Which solvable potential comes closest to a power plus a logarithm?

In the continuum in three dimensions, H = −∇² + V(r) (ħ = 1, mass ½), with V(r) = r + 4 ln r. With n radial nodes, bound the levels (n = 0, ℓ = 1), (n = 0, ℓ = 2), (n = 1, ℓ = 1) and (n = 2, ℓ = 0) by pointwise comparison with solvable potentials. Errors, in brackets, are relative to the kinetic energy.

Bounds are rounded outwards (lower ones down, upper ones up). Errors and the gap come from the printed numbers.

Let U be V plus the centrifugal term. If U − W ≥ c everywhere, min–max puts each level above c plus W's level, and U − W ≤ c puts it below. Each c is proved in interval arithmetic, for rounded parameters. Only some of the forms tried are listed. On each side the last is the best, leaving aside any that barely improves on a simpler one. Errors are measured from the middle of the node count's interval.

For n = 0, ℓ = 1, U = r + 4 ln r + 2/r², and a validated node count gives 5.3418 < E < 5.3419, with a kinetic energy near 2.72.
- The Coulomb form, W = s(s − 1)/r² − b/r, has the level −b²/(2n + 2s)². With s = 2 and b = 6.49: W = 2/r² − 6.49/r and U − W ≥ 7.334, tightest at r ≈ 1.2. Adding −(6.49/4)² ≈ −2.633 gives E ≥ 4.70 (24%).
- The Pöschl–Teller form, W = α²s(s − 1)/sinh²(αr) − α²b(b + 1) sech²(αr), has the level −α²(b − s − 2n)² if b > s + 2n. With α = 0.54, s = 1.73 and b = 4.87: W = 0.36826164/sinh²(0.54r) − 8.33594004 sech²(0.54r) and U − W ≥ 8.132, tightest at r ≈ 0.78 and 1.8. Adding −(0.54·3.14)² ≈ −2.8751 gives E ≥ 5.256 (3.2%).
- From below, the search found no gain from moving s away from 2 in the Coulomb form.
- The oscillator form, W = s(s − 1)/r² + b²r², has the level b(4n + 2s + 1). With s = 2 and b = 1.11: W = 2/r² + 1.2321r² and U − W ≤ 0.35, tightest at r ≈ 1.5. Adding 1.11·5 ≈ 5.550 gives E ≤ 5.90 (21%).
- The trigonometric Rosen–Morse form, W = s(s − 1)α²/sin²(αr) − bα cot(αr), has the level −b²/(2n + 2s)² + α²(n + s)² inside a wall at π/α. With α = 0.65, s = 2.45 and b = 7.03: W = 1.50093125/sin²(0.65r) − 4.5695 cot(0.65r) and U − W ≤ 4.9344, tightest at r ≈ 0.78 and 1.8. Adding 1.5925² − (7.03/4.9)² ≈ 0.4777 gives E ≤ 5.413 (2.6%).
- From above, the search found no gain from moving s away from 2 in the oscillator form.
The gap is 5.8%. This is how far the two best curves lie from U:
r | 0.53 | 0.9 | 1.4 | 2 | 2.7
probability inside r | 2% | 15% | 51% | 85% | 98%
Pöschl–Teller, below | 0.292 | 0.014 | 0.035 | 0.015 | 0.351
trigonometric Rosen–Morse, above | 0.248 | 0.010 | 0.024 | 0.010 | 0.391

For n = 0, ℓ = 2, U = r + 4 ln r + 6/r², and a validated node count gives 7.4213 < E < 7.4214, with a kinetic energy near 2.98.
- Coulomb, with s = 3 and b = 10.2: W = 6/r² − 10.2/r and U − W ≥ 9.816, tightest at r ≈ 1.8. Adding −(10.2/6)² ≈ −2.890 gives E ≥ 6.92 (17%).
- Pöschl–Teller, with α = 0.36, s = 2.61 and b = 8.02: W = 0.54459216/sinh²(0.36r) − 9.37531584 sech²(0.36r) and U − W ≥ 11.1733, tightest at r ≈ 1.2 and 2.5. Adding −(0.36·5.41)² ≈ −3.7931 gives E ≥ 7.380 (1.4%).
- Oscillator, with s = 3 and b = 0.862: W = 6/r² + 0.743044r² and U − W ≤ 1.801, tightest at r ≈ 2.0. Adding 0.862·7 ≈ 6.034 gives E ≤ 7.84 (14%).
- Trigonometric Rosen–Morse, with α = 0.46, s = 3.68 and b = 11.3: W = 2.08688384/sin²(0.46r) − 5.198 cot(0.46r) and U − W ≤ 6.9477, tightest at r ≈ 1.2 and 2.5. Adding 1.6928² − (11.3/7.36)² ≈ 0.50835 gives E ≤ 7.457 (1.2%).

For n = 1, ℓ = 1, U = r + 4 ln r + 2/r², and a validated node count gives 8.412 < E < 8.413, with a kinetic energy near 3.17.
- Coulomb, with s = 2 and b = 10.2: W = 2/r² − 10.2/r and U − W ≥ 9.816, tightest at r ≈ 1.8. Adding −(10.2/6)² ≈ −2.890 gives E ≥ 6.92 (47%).
- Pöschl–Teller, with α = 0.4, s = 1.7 and b = 7.63: W = 0.1904/sinh²(0.4r) − 10.535504 sech²(0.4r) and U − W ≥ 10.736, tightest at r ≈ 0.72 and 2.8. Adding −(0.4·3.93)² ≈ −2.471 gives E ≥ 8.26 (4.8%).
- Oscillator, with s = 2 and b = 0.729: W = 2/r² + 0.531441r² and U − W ≤ 2.845, tightest at r ≈ 2.5. Adding 0.729·9 ≈ 6.561 gives E ≤ 9.41 (31%).
- Trigonometric Rosen–Morse, with α = 0.5, s = 2.63 and b = 9.21: W = 1.071725/sin²(0.5r) − 4.605 cot(0.5r) and U − W ≤ 6.869, tightest at r ≈ 0.75 and 2.9. Adding 1.815² − (9.21/7.26)² ≈ 1.685 gives E ≤ 8.56 (4.7%).

For n = 2, ℓ = 0, U = r + 4 ln r, and a validated node count gives 9.407 < E < 9.408, with a kinetic energy near 3.36.
- Pöschl–Teller, with α = 0.46, s = 0.79 and b = 7.45: W = −0.03510444/sinh²(0.46r) − 13.320749 sech²(0.46r) and U − W ≥ 10.383, tightest at r ≈ 0.30 and 3.1. Adding −(0.46·2.66)² ≈ −1.497 gives E ≥ 8.88 (16%).
- Oscillator, with s = 1 and b = 0.632: W = 0.399424r² and U − W ≤ 3.802, tightest at r ≈ 2.9. Adding 0.632·11 ≈ 6.952 gives E ≤ 10.76 (40%).
- Trigonometric Rosen–Morse, with α = 0.52, s = 1.74 and b = 7.5: W = 0.34816704/sin²(0.52r) − 3.9 cot(0.52r) and U − W ≤ 7.154, tightest at r ≈ 0.46 and 3.4. Adding 1.9448² − (7.5/7.48)² ≈ 2.777 gives E ≤ 9.94 (16%).

By these comparisons, the step from (n = 0, ℓ = 2) up to (n = 1, ℓ = 1) is between 0.80 and 1.18, which proves their order.